The order of the low levels of BH₃⁶⁺ (60° rhombus, R = 1.25 bohr)

Two electrons move in the continuum around fixed nuclei: H(1), B, H(2) and H(3) go round a rhombus of side R, whose angle at H(1) is 60°, where R = 1.25. In atomic units Ĥ = h₁ + h₂ + 1/r₁₂, with h = −∇²/2 − 1/r_H(1) − 5/r_B − 1/r_H(2) − 1/r_H(3). Energies omit the nuclear repulsion, 2·1/1.25 + 3·5/1.25 + 1/2.165 ≈ 14.062. The point group is C2v, with H(1) at (0, 1.08, −0.31), B at (0, 0, 0.31), H(2) at (0, −1.08, −0.31) and H(3) at (0, 0, −0.94). Levels are numbered 1¹A₁, 2¹A₁, … in each sector. How much of their order can be proved?

Bounds are rounded outwards (lower ones down, upper ones up). Gaps come from the printed numbers.

The states of h below −1.47 are counted by the eigenvalues above 1 of its Birman–Schwinger kernel. Expanding that in 2024 Sturmians, with a bound on the rest, shows that eigenvalue number 31 is at most 0.957, so there are only 30: 13×a₁ + 7×b₂ + 7×b₁ + 3×a₂. Gaussian orbitals |i⟩ approximate those, and 2×b₂ + 4×a₁ + b₁ more allow for correlation. Bounds on their residuals prove h ≥ Σ eᵢ|i⟩⟨i| − 1.47(1 − P), where P projects on all 37. These are the main ones used below, with their radius about the centre of charge, their mean inverse distance from each kind of centre (which shows where they sit) and their e:

orbital | √⟨r²⟩ | ⟨1/r_H(1)⟩ | ⟨1/r_B⟩ | ⟨1/r_H(3)⟩ | e
1a₁ | 0.461 | 0.80 | 5.00 | 0.81 | −14.908
2a₁ | 0.952 | 0.96 | 1.27 | 1.40 | −6.230
1b₂ | 1.03 | 1.03 | 1.24 | 0.78 | −5.741
1b₁ | 1.01 | 0.73 | 1.33 | 0.76 | −5.263
3a₁ | 1.3 | 0.68 | 1.33 | 0.59 | −4.931
4a₁ | 1.4 | 0.81 | 0.83 | 1.20 | −3.708
2b₂ | 1.5 | 0.86 | 0.88 | 0.75 | −3.571
5a₁ | 1.6 | 0.79 | 0.87 | 0.75 | −3.370
2b₁ | 1.6 | 0.61 | 0.76 | 0.77 | −3.175
1a₂ | 1.7 | 0.67 | 0.72 | 0.60 | −3.119

Without repulsion a configuration has its bare energy, the sum of its e. A state with an electron outside P is only known to lie above −14.908 − 1.47 = −16.378, a ceiling on every bound from these orbitals. Bazley's projection restores part of the repulsion: by Cauchy–Schwarz, 1/r₁₂ is at least the operator that is (Q r₁₂ Q)⁻¹ on a set Q of configurations and 0 elsewhere, so that replacement lowers every level. Here Q holds all 1369 products, and the true Ĥ in the same space gives upper bounds (36 s). Each gap is relative to the level's distance below the one-electron ion at −14.906.

level | leading configuration (uncertified) | its bare energy | lower | upper | gap
1¹A₁ | (1a₁)² 98% | −14.908 − 14.908 = −29.816 | −27.131 | −26.833 | 2.5%
1³A₁ | 1a₁ 2a₁ 98% | −14.908 − 6.230 = −21.138 | −20.137 | −20.116 | 0.40%
2¹A₁ | 1a₁ 2a₁ 96% | −14.908 − 6.230 = −21.138 | −20.018 | −19.954 | 1.3%
1³B₂ | 1a₁ 1b₂ 98% | −14.908 − 5.741 = −20.649 | −19.594 | −19.567 | 0.58%
1¹B₂ | 1a₁ 1b₂ 96% | −14.908 − 5.741 = −20.649 | −19.514 | −19.461 | 1.2%
1³B₁ | 1a₁ 1b₁ 97% | −14.908 − 5.263 = −20.171 | −19.066 | −19.033 | 0.80%
1¹B₁ | 1a₁ 1b₁ 95% | −14.908 − 5.263 = −20.171 | −18.972 | −18.903 | 1.7%
2³A₁ | 1a₁ 3a₁ 97% | −14.908 − 4.931 = −19.839 | −18.831 | −18.806 | 0.64%
3¹A₁ | 1a₁ 3a₁ 94% | −14.908 − 4.931 = −19.839 | −18.719 | −18.651 | 1.8%
3³A₁ | 1a₁ 4a₁ 96% | −14.908 − 3.708 = −18.616 | −17.866 | −17.837 | 0.99%
4¹A₁ | 1a₁ 4a₁ 93% | −14.908 − 3.708 = −18.616 | −17.845 | −17.806 | 1.3%
2³B₂ | 1a₁ 2b₂ 96% | −14.908 − 3.571 = −18.479 | −17.706 | −17.672 | 1.2%
2¹B₂ | 1a₁ 2b₂ 92% | −14.908 − 3.571 = −18.479 | −17.675 | −17.624 | 1.9%
4³A₁ | 1a₁ 5a₁ 94% | −14.908 − 3.370 = −18.278 | −17.571 | −17.539 | 1.2%
5¹A₁ | 1a₁ 5a₁ 91% | −14.908 − 3.370 = −18.278 | −17.522 | −17.459 | 2.5%
2³B₁ | 1a₁ 2b₁ 96% | −14.908 − 3.175 = −18.083 | −17.416 | −17.372 | 1.8%
2¹B₁ | 1a₁ 2b₁ 94% | −14.908 − 3.175 = −18.083 | −17.401 | −17.346 | 2.3%
1³A₂ | 1a₁ 1a₂ 97% | −14.908 − 3.119 = −18.027 | −17.384 | −17.341 | 1.8%
1¹A₂ | 1a₁ 1a₂ 97% | −14.908 − 3.119 = −18.027 | −17.383 | −17.337 | 1.9%

The same calculation puts every other level at −17.301 or above, so exactly 10·1 + 9·3 = 37 states lie lower, counting each level's spin and spatial degeneracy. The proved order is 1¹A₁ < 1³A₁ < 2¹A₁ < 1³B₂ < 1¹B₂ < 1³B₁ < 1¹B₁ < 2³A₁ < 3¹A₁ < {3³A₁, 4¹A₁} < {2³B₂, 2¹B₂} < 4³A₁ < 5¹A₁ < {2³B₁, 2¹B₁, 1³A₂, 1¹A₂}, with overlapping enclosures in braces.

Separate Temple–Lehmann bounds with correlated Gaussians narrow 1¹A₁ to [−26.8483985, −26.8483746], 1³A₁ to [−20.119735, −20.119313] and 1³B₂ to [−19.570745, −19.570580].

Where one configuration makes up at least half of both a triplet and a singlet of the same symmetry, the best of these enclosures test Hund's rule. The means are those of the pure configuration in each spin:

configuration | levels | ⟨r₁₂⟩ | ⟨1/r₁₂⟩ | singlet − triplet | lower level
1a₁ 2a₁ | 1³A₁, 2¹A₁ | 1.10, 1.06 | 1.06, 1.26 | [0.101313, 0.165735] | triplet
1a₁ 1b₂ | 1³B₂, 1¹B₂ | 1.05, 1.00 | 1.13, 1.29 | [0.056580, 0.109745] | triplet
1a₁ 1b₁ | 1³B₁, 1¹B₁ | 1.01, 0.946 | 1.19, 1.39 | [0.061, 0.163] | triplet
1a₁ 3a₁ | 2³A₁, 3¹A₁ | 1.11, 1.07 | 1.08, 1.29 | [0.087, 0.180] | triplet
1a₁ 4a₁ | 3³A₁, 4¹A₁ | 1.49, 1.48 | 0.796, 0.837 | [−0.008, 0.060] | undecided
1a₁ 2b₂ | 2³B₂, 2¹B₂ | 1.49, 1.47 | 0.829, 0.895 | [−0.003, 0.082] | undecided
1a₁ 5a₁ | 4³A₁, 5¹A₁ | 1.63, 1.62 | 0.765, 0.849 | [0.017, 0.112] | triplet
1a₁ 2b₁ | 2³B₁, 2¹B₁ | 1.64, 1.64 | 0.732, 0.764 | [−0.029, 0.070] | undecided
1a₁ 1a₂ | 1³A₂, 1¹A₂ | 1.62, 1.62 | 0.712, 0.718 | [−0.042, 0.047] | undecided